Certified correlations of the spin-(½, 1, ½) Heisenberg ladder with decorated rungs

Each cell n ∈ ℤ has spins aₙ, bₙ and cₙ of lengths ½, 1 and ½ (ħ = 1), and

H = Σₙ [−aₙ·aₙ₊₁ − cₙ·cₙ₊₁ + aₙ·bₙ + bₙ·cₙ].

Bound the mean of O = cₙ·aₙ₊₁, averaged over n, in every ground state, and then other correlations.

Bounds are rounded outwards (lower ones down, upper ones up). Widths come from the printed bounds.

The spectrum of O runs from −0.75 to 0.25. A matrix-product state of bond dimension χ = 48 has energy at most U = −2.1478 per cell. A ground state of H is a trial state for H + tΣₙO, so if that operator's energy is at least L(t), then t⟨O⟩ ≥ L(t) − U.

For t = 0.5, that operator is the sum of the translates of

K = −a₁·a₂ − c₁·c₂ + 0.75 a₁·b₁ + 0.25 a₂·b₂ + 0.25 b₁·c₁ + 0.75 b₂·c₂ + 0.5 c₁·a₂.

The lowest sectors of K begin at −2.159 for total spin 0, −1.987 for 1 and −1.427 for 2. So ⟨O⟩ ≥ (−2.159 + 2.1478)/0.5 ≥ −0.023.

For t = −2, take

K = −a₂·a₃ − c₁·c₂ + 0.55 a₂·b₂ + 0.45 a₃·b₃ + 0.45 b₁·c₁ + 0.55 b₂·c₂ − c₁·a₂ − c₂·a₃.

The lowest sectors of K begin at −2.476 for total spin 0, −2.5692 for 1 and −2.193 for 2. So ⟨O⟩ ≤ (−2.570 + 2.1478)/(−2) ≤ 0.212.

Averaged over translations, any state's density matrix on the consecutive sites a₁, b₁, c₁, a₂, b₂, c₂, a₃, b₃, c₃ (written a₁…c₃) has equal marginals on its first and last six spins. Minimizing the energy over all such matrices, at round values of t picked with hindsight from the optimization below, gives:

t | L(t) | ⟨O⟩
−2 | −2.557 | ≤ 0.205
−1 | −2.349 | ≤ 0.202
−0.5 | −2.255 | ≤ 0.215
0.2 | −2.1463 | ≥ 0.007
0.5 | −2.114 | ≥ 0.067
1 | −2.110 | ≥ 0.037

With t optimized for each side, and shown rounded, the interval closes as follows. Each row rests on separate certificates, which are not printed. Widths are fractions of the operator's spectral range.

best cluster tried of each length, by L(0) | L(0) | best t (lower, upper) | ⟨O⟩ | width | time
c₁…a₃ | −2.235 | 0.42, −5.1 | −0.051 to 0.240 | 29% | 0.08 s
a₁…c₂ | −2.235 | 0.593, −5.1 | −0.012 to 0.240 | 25% | 0.1 s
b₁…b₃ | −2.183 | 0.63, −1.4 | 0.051 to 0.206 | 16% | 0.2 s
a₁…b₃ | −2.174 | 0.548, −1.15 | 0.068 to 0.201 | 13% | 0.3 s
a₁…c₃ | −2.174 | 0.599, −1.15 | 0.069 to 0.201 | 13% | 0.8 s

Without any U, a₁…c₃ allows −0.75 to 0.25; with U = −1.49999 (χ = 1), −0.399 to 0.25; with U = −2.034 (χ = 2), −0.073 to 0.242; with U = −2.09 (χ = 4), −0.018 to 0.230.

The same method bounds other means. The last two columns, from the density matrix that gives L(0) and from the trial state, are uncertified.

operator | spectral range | proved on a₁…c₃ | width | at L(0) | trial state
aₙ·aₙ₊₁ | 1 | 0.085 to 0.210 | 13% | 0.156 | 0.131
aₙ·bₙ | 1.5 | −0.984 to −0.845 | 9.3% | −0.931 | −0.943
cₙ·aₙ₊₁ | 1 | 0.069 to 0.201 | 13% | 0.145 | 0.117
aₙ·cₙ | 1 | 0.222 to 0.25 | 2.8% | 0.248 | 0.247
bₙ·aₙ₊₁ | 1.5 | −0.492 to −0.174 | 21% | −0.335 | −0.272
bₙ·bₙ₊₁ | 3 | 0.364 to 0.790 | 14% | 0.600 | 0.493
cₙ·aₙ₊₂ | 1 | 0.005 to 0.202 | 20% | 0.145 | 0.053
bₙ·aₙ₊₂ | 1.5 | −0.492 to −0.052 | 29% | −0.335 | −0.110
aₙ·aₙ₊₂ | 1 | 0.013 to 0.210 | 20% | 0.156 | 0.055

These averages over n have consequences. The spins aₙ and bₙ are entangled for at least some n, as −0.845 < −0.5, the limit for separable states.